Extinction rate of a population with infection, erosion and triplet annihilation

Each site of an infinite chain is empty (0) or holds a particle (1). Strings of adjacent sites change as follows:
1 → 0 at rate 1
10 → 11 and 01 → 11 at rate 1 each
10 → 00 and 01 → 00 at rate 1 each
111 → 000 at rate 1
Bound the gap α above the empty state: the supremum of the rates at which the mean particle number decays exponentially from every finite start.

Bounds are rounded outwards (lower ones down, upper ones up). Percentages come from the printed bounds.

Let [w] count the occurrences of a pattern w, with * for any site, and let a prime denote the expected rate of change. Empty sites can be eliminated, as in [10] = [1] − [11]. Then
[1]′ = −[1] − 3[111]
[11]′ = 2[1] − 6[11] + 2[1*1] − 2[111] − 2[1111]
[1*1]′ = 2[11] − 6[1*1] − [111] + 2[1**1] − 2[1111] − [1*111] − [111*1]
[111]′ = 2[11] + 2[1*1] − 10[111] + [1*11] + [11*1] − 2[1111] − 2[11111]

Lower bounds. These equations need not close. It is enough to find a combination F, at least a multiple of the particle number, with F′ ≤ −γF in every finite configuration; then α ≥ γ.
- F = [1] has F′ = −[1] − 3[111]. On the configurations 1, 11, 101, 111, 1001, 1011, 1101, 1111, −F′/F is 1.00, 1.00, 1.00, 2.00, 1.00, 1.00, 1.00, 2.50. In general −F′ − F = 3[111] ≥ 0, so α ≥ 1.
- F = 15[1] − 2[11] − 2[1*1] − 3[111] = 8[1] + 5[01] + 2[001] + 5[011] has F′ = −19[1] + 2[11] + 2[1*1] − 9[111] − 4[1**1] − 3[1*11] − 3[11*1] + 14[1111] + 2[1*111] + 2[111*1] + 6[11111]. On the configurations 1, 11, 101, 111, 1001, 1011, 1101, 1111, −F′/F is 1.27, 1.29, 1.29, 1.67, 1.40, 1.46, 1.46, 1.82. In general −F′ − 1.25F = 0.25[01] + 0.75[011] + 0.5[101] + 12[0111] + 4[1001] + 7[1011] + 5[1101] + 2[00111] + 2[01101] + 10[01111] ≥ 0, so α ≥ 1.25.

Upper bounds. Ending the process once its particles span more than 3 sites only speeds the decay. The shapes 1, 11, 101, 111 then have the generator G = [[−5,2,0,0], [4,−6,0,2], [6,0,−10,2], [0,4,1,−8]]. The vector f = (13, 20, 13, 15) has −Gf = (25, 38, 22, 27) ≤ 1.93f, so α ≤ 1.93. Widths 2, 4, 6, 9, 12 with f optimized give 2.63, 1.61, 1.452, 1.4195, 1.41669 (the last in 4 s).

An F with F′ ≥ −γF likewise gives α ≤ γ. Linear programs over the patterns up to each length, verified in integers, give:
length | α ≥ | α ≤ | seconds
1 | 1.00 | 4.00 | 0.2
2 | 1.00 | 2.63 | 0.2
3 | 1.27 | 1.83 | 0.2
4 | 1.389 | 1.60 | 0.2
5 | 1.4134 | 1.479 | 0.4
6 | 1.41583 | 1.441 | 0.8
8 | 1.41641 | 1.4206 | 16

So 1.41641 ≤ α ≤ 1.41669, a width of 0.020% of the upper bound. Counts of single sites reach 71% of the upper bound.